The ground-state spin of Mn₁₀ as a 10-site fragment of the face-centred cubic lattice

Sites 1, 4, 5, 6, 7, 10 are Mn²⁺ (s = 5/2); sites 2, 3, 8, 9 are Mn³⁺ (s = 2). H = Σ J Sᵢ·Sⱼ over 22 bonds (model values, cm⁻¹):
J = 10 on 2–6, 2–7, 3–5, 4–9, 5–9, 6–8
J = 6 on 1–2, 1–3, 2–4, 2–5, 6–9, 7–9, 8–10, 9–10
J = 1 on 1–4, 1–5, 4–5, 4–6, 5–7, 6–7, 6–10, 7–10
Without diagonalizing, which total spin from 0 to 23 has the least energy E(S)? M is the total Sᶻ.

Bounds are rounded outwards (lower ones down, upper ones up). Differences and the percentage come from the printed bounds.

Lieb–Mattis fails on the loop 1–2–4–1, with its 3 antiferromagnetic bonds. A best collinear state turns 2, 3, 8, 9 down and frustrates 1–4, 1–5, 4–5, 4–6, 5–7, 6–7, 6–10, 7–10, for an energy −590 + 2×50 = −490 and |M| = 7.

S(A) sums the spins on the sites A, and a ⊗ b → c gives the sizes of two spins and of their sum. In a coupled state Sᵢ acts as gᵢS(A) (projection theorem), with g = 1 at first. Joining A to B adds the energy K times the product S(A)·S(B), where K = Σ J gᵢgⱼ over the bonds between them:
  Align S(1,5) to 5: g = 1/2, inner bonds 1×6.25 = 6.25.
  Align S(2,9) to 4: g = 1/2.
  Align S(4,7) to 5: g = 1/2.
  Align S(6,10) to 5: g = 1/2, inner bonds 1×6.25 = 6.25.
  S(1,5) with S₃, 5 ⊗ 2 → 3: product (12 − 30 − 6)/2 = −12, K = 6×(1/2) + 10×(1/2) = 8, energy −96; g scales by (30 − 12)/12 = 3/2 and −1/2.
  S(6,10) with S₈, 5 ⊗ 2 → 3: product (12 − 30 − 6)/2 = −12, K = 10×(1/2) + 6×(1/2) = 8, energy −96; g scales by (30 − 12)/12 = 3/2 and −1/2.
  S(4,7) with S(6,8,10), 5 ⊗ 3 → 8: product (72 − 30 − 12)/2 = 15, K = 3×1×(1/2)×(3/4) = 1.125, energy 16.875; g scales by (30 + 15)/72 = 5/8 and 3/8.
  S(1,3,5) with S(4,6,7,8,10), 3 ⊗ 8 → 11: product (132 − 12 − 72)/2 = 24, K = 3×1×(5/16)×(3/4) = 45/64, energy 16.875; g scales by (12 + 24)/132 = 3/11 and 8/11.
  S(1,3…8,10) with S(2,9), 11 ⊗ 4 → 7: product (56 − 132 − 20)/2 = −48, K = 4×6×(9/44)×(1/2) + 2×6×(5/22)×(1/2) + 2×10×(5/22)×(1/2) + 2×10×(9/44)×(1/2) = 179/22, energy −4296/11.
So min E ≤ 2×6.25 − 2×96 + 2×16.875 − 4296/11 = −23597/44, with S = 7. A matrix-product state certifies E(7) ≤ −546.09. Any sector with a lower bound above that is out.

Split H − 28M into solvable pieces, whose minima add up to a lower bound. M′ is a piece's own M:
  4.5 S₁·S₃ − 12M′ is least at 5/2 ⊗ 2 → 5/2: 4.5×(−3) − 12×(5/2) = −43.5; likewise S₈·S₁₀
  6.5 S₃·S₅ − 10M′ is least at 2 ⊗ 5/2 → 3/2: 6.5×(−5.5) − 10×(3/2) = −50.75; likewise S₆·S₈
  1.5 S₂·S(1,7) − 6M′ is least at 2 ⊗ 5 → 3: 1.5×(−12) − 6×3 = −36; likewise S₉·S(4,10)
  2 S₂·S(1,6,7) is least at 2 ⊗ 15/2 → 11/2: 2×(−17) = −34; likewise S₉·S(4,5,10)
  1.5 S₂·S(1,5,6,7) is least at 2 ⊗ 10 → 8: 1.5×(−22) = −33; likewise S₉·S(4,5,6,10)
  0.5 S₃·S(1,5) − 2M′ is least at 2 ⊗ 5 → 3: 0.5×(−12) − 2×3 = −12; likewise S₈·S(6,10)
  2 S₅·S(2,3,9) is least at 5/2 ⊗ 6 → 7/2: 2×(−17.5) = −35; likewise S₆·S(2,8,9)
  0.5 S(1,2,4)² − 4M′ is least at spin 3: 0.5×12 − 4×3 = −6; likewise S(7,9,10)²
  0.5 S(1,3,5)² − 4M′ is least at spin 3: 0.5×12 − 4×3 = −6; likewise S(6,8,10)²
  0.5 S(2,4,6)² − 3M′ is least at spin 2: 0.5×6 − 3×2 = −3; likewise S(5,7,9)²
  0.5 S(2,6,7)² − 3M′ is least at spin 2: 0.5×6 − 3×2 = −3; likewise S(4,5,9)²
  S(2,9)·S(4,5,6,7) is least at 4 ⊗ 10 → 6: −44
  1.5 S(2,9)·S(4,5,7) − 6M′ is least at 4 ⊗ 15/2 → 7/2: 1.5×(−34) − 6×(7/2) = −72; likewise S(2,9)·S(4,6,7)
Bonds in several pieces get their full J: 2 + 2×1.5 + 1 = 6 on 1–2, 2–5; 4.5 + 1 + 0.5 = 6 on 1–3; 2×1.5 + 3×1 = 6 on 2–4; 2×2 + 2×1.5 + 3×1 = 10 on 2–6; 2 + 4×1.5 + 2×1 = 10 on 2–7; 6.5 + 2 + 1 + 0.5 = 10 on 3–5 (and bonds equivalent by symmetry). The pieces' fields total 12 + 6 + 2×4 + 2 = 28 on 1, 10; 3×6 + 4 + 2×3 = 28 on 2, 4, 7, 9; 12 + 10 + 4 + 2 = 28 on 3, 8; 10 + 6 + 4 + 2×3 + 2 = 28 on 5, 6. Subtract the squares' s(s+1) terms, 94. The sum is −2×43.5 − 2×50.75 − 2×36 − 2×34 − 2×33 − 2×12 − 2×35 − 2×6 − 2×6 − 2×3 − 2×3 − 44 − 2×72 − 94 = −806.5, so at M = S, E(S) ≥ −806.5 + 28S. That reaches −546.09 at S ≈ 9.30, and excludes S ≥ 10.

A moment bound minimizes ⟨H⟩ requiring only ⟨O†O⟩ ≥ 0 for spin polynomials O of a given degree, and that S² acts as S(S+1) in the moments used. Optimality adds two facts about a sector's lowest state: ⟨[H, Sᵢ·Sⱼ×Sₖ]⟩ = 0, and ⟨[O, [H, O]]⟩ ≥ 0 for O = Σ c Sᵢ·Sⱼ. Certified bounds on E(S) (costs are for S = 7), with a dash where one wasn't run:
S | multiplets | degree 1 (25 moments, <0.1 s) ≥ | degree 2 (560, 0.5 s) ≥ | + optimality (560, 0.8 s) ≥ | trial ≤
0 | 41,200 | −553.70 | −444.26 | – | –
1 | 119,340 | −587.84 | −462.35 | – | –
2 | 185,400 | −610.94 | −479.18 | – | –
3 | 233,500 | −632.21 | −494.76 | – | –
4 | 260,520 | −652.10 | −509.13 | – | –
5 | 266,360 | −670.80 | −522.49 | – | –
6 | 253,626 | −688.43 | −534.97 | −534.82 | −533.69
7 | 226,854 | −705.09 | −546.61 | −546.50 | −546.09
8 | 191,495 | −699.31 | −522.42 | −522.12 | −520.30
9 | 152,915 | −671.76 | −493.75 | – | –
The spins not listed are already excluded.

Degree 1 removes none; degree 2 removes S = 0 to 6, 8 and 9. E(7) is enclosed to 0.41 cm⁻¹ (0.075% of 546.09). So the ground state has S = 7, as the collinear state suggests. The lowest level of another spin lies between −534.82 + 546.09 = 11.27 and −533.69 + 546.5 = 12.81 cm⁻¹ higher.

Uncertified mean ⟨Sᶻᵢ⟩ at M = S = 7 in the last relaxation (trial state in brackets): 2.31 (2.31) on {1,10}, −1.72 (−1.72) on {2,9}, −1.62 (−1.63) on {3,8}, 2.36 (2.36) on {4,7}, 2.17 (2.18) on {5,6}.